Rydberg blockade on a 22-site patch of the triangular lattice, at detuning Δ = −1

22 atoms sit on a triangular grid of spacing 1 (dots are empty):
 .   1   2   3   4
   5   6   7   8   9
10  11  12  13   .
  14  15  16  17  18
 .  19  20  21  22
A radius of 1.3 blockades 47 pairs. No such pair may be doubly excited. In units of half the Rabi frequency, H = −Σ σˣᵢ − Δk on the allowed configurations, where k counts excited atoms and Δ = −1. Bound the lowest energy E₀.

Bounds, including those on Hψ/ψ, ⟨k⟩ and the cliques' levels, are rounded outwards (lower ones down, upper ones up). Widths come from the printed bounds.

Keeping the blockade only inside the cliques {1,2,6}, {3,4,8}, {5,10,11}, {7,12,13}, {9}, {14,15,19}, {16,20,21}, {17,18,22} enlarges the space, which can only lower the energy. Each clique is then a superatom whose drive grows as √size, with lowest level −(−1 + √(1 + 4×3))/2 > −1.303 and −(−1 + √(1 + 4×1))/2 > −0.619, so E₀ ≥ −7×1.303 − 0.619 = −9.74.

Off-diagonal elements are ≤ 0, so E₀ ≥ min Hψ/ψ for any ψ > 0 (Barta). The N(k) configurations with k excitations leave at most F(k) atoms free to be excited. Take ψ = 0.45ᵏ. Then Hψ/ψ (last column) is lowest for an excited set that leaves the most free:
k | N | such a set | its free atoms | F | −k/0.45 + k − 0.45F ≥
0 | 1 | {} | {1…22} | 22 | −9.9
1 | 22 | {9} | {1,2,3,5,6,7,10…22} | 19 | −9.78
2 | 184 | {3,9} | {1,5,6,10…22} | 16 | −9.65
3 | 747 | {1,3,9} | {10…22} | 13 | −9.52
4 | 1556 | {1,3,9,10} | {12,13,15…22} | 10 | −9.39
5 | 1622 | {3,9,13,18,21} | {1,5,6,10,11,14,15,19} | 8 | −9.72
6 | 773 | {1,3,9,13,18,21} | {10,11,14,15,19} | 5 | −9.59
7 | 139 | {1,3,9,10,13,18,21} | {15,19} | 2 | −9.46
8 | 6 | {1,3,9,10,12,18,19,21} | {} | 0 | −9.78
So this ψ gives E₀ ≥ −9.90. From above, ψ = 0.4ᵏ weights the rows by N×0.16ᵏ, mostly k = 0 (7.41%), k = 1 (26.09%), k = 2 (34.91%), k = 3 (22.68%), k = 4 (7.56%) and k = 5 (1.26%). The unrounded weights give ⟨k⟩ ≥ 2.010, so E₀ ≤ −(−1 + 2/0.4)⟨k⟩ ≤ −8.04.

Now let ψ be any function of k. Barta gives E₀ ≥ −9.6 if every ratio r(k) = ψ(k+1)/ψ(k) has F(k)r(k) ≤ 9.6 + k − k/r(k−1). Rounding each down:
  r(0) = 9.6/22 → 0.436
  r(1) = (9.6 + 1 − 1/0.436)/19 → 0.437
  r(2) = (9.6 + 2 − 2/0.437)/16 → 0.438
  r(3) = (9.6 + 3 − 3/0.438)/13 → 0.442
  r(4) = (9.6 + 4 − 4/0.442)/10 → 0.455
  r(5) = (9.6 + 5 − 5/0.455)/8 → 0.451
  r(6) = (9.6 + 6 − 6/0.451)/5 → 0.459
  r(7) = (9.6 + 7 − 7/0.459)/2 → 0.674
and finally 9.6 + 8 − 8/0.674 ≈ 5.7 ≥ 0. This is a tridiagonal eigenproblem with squared off-diagonals (k+1)F(k) = 22, 38, 48, 52, 50, 48, 35, 16. Rayleigh's upper bound replaces F(k) by its mean (k+1)N(k+1)/N(k), giving 22, 2²×184/22 ≈ 33.5, 3²×747/184 ≈ 36.5, 4²×1556/747 ≈ 33.3, 5²×1622/1556 ≈ 26.1, 6²×773/1622 ≈ 17.2, 7²×139/773 ≈ 8.81, 8²×6/139 ≈ 2.76.

Or each excited atom brings its own factor:
atoms | neighbours | factor | true occupation ≈
9, 18 | 9: {4,8} | 0.47 | 0.16
1, 19 | 1: {2,5,6} | 0.44 | 0.12
4, 22 | 4: {3,8,9} | 0.42 | 0.10
10 | 10: {5,11,14} | 0.45 | 0.13
2, 20 | 2: {1,3,6,7} | 0.42 | 0.09
3, 21 | 3: {2,4,7,8} | 0.47 | 0.10
5, 14 | 5: {1,6,10,11} | 0.42 | 0.09
8, 17 | 8: {3,4,7,9,13} | 0.42 | 0.05
13 | 13: {7,8,12,16,17} | 0.46 | 0.10
6, 15 | 6: {1,2,5,7,11,12} | 0.43 | 0.05
7, 16 | 7: {2,3,6,8,12,13} | 0.41 | 0.06
11 | 11: {5,6,10,12,14,15} | 0.43 | 0.06
12 | 12: {6,7,11,13,15,16} | 0.44 | 0.08
Of the 5050 configurations, none is worse than the first of these three:
  none excited, all free: −3×0.44 − 8×0.42 − 4×0.47 − 3×0.43 − 2×0.41 − 0.45 − 0.46 ≥ −9.580
  {2,5,8,12,14,17,20} excited, none free: 7 − 6/0.42 − 1/0.44 ≥ −9.559
  {2,4,5,12,14,17,20} excited, none free: 7 − 6/0.42 − 1/0.44 ≥ −9.559
So E₀ ≥ −9.580, against −9.90 with one factor.

Barta's and Rayleigh's bounds, each optimized separately, with parameters counted after symmetry and widths relative to the 8.1469 that driving provably gains:
  ψ(k), from the two tridiagonal eigenvalues (8 parameters): [−9.5923, −8.0548], 19%
  a factor per excited atom (13 parameters, 0.1 s): [−9.5667, −8.1319], 18%
  × a function of k (20 parameters, 0.2 s): [−8.8727, −8.1348], 9.1%
  × a factor per free atom (32 parameters, 0.7 s): [−8.2279, −8.1465], 1.0%
  × pair factors at distance 2 in the blockade graph (61 parameters, 4 s): [−8.1887, −8.1466], 0.52%
  eigenvector (all 5050 configurations): [−8.1470, −8.1469]

Elsewhere ψ(k) gives [−4.74, −4.39] at Δ = −4, [−12.89, −10.35] at Δ = 0, [−22.94, −18.41] at Δ = 2 and [−160.81, −160.13] at Δ = 20. For large Δ the ends approach −8Δ − 16/Δ and −8Δ − 2.76/Δ.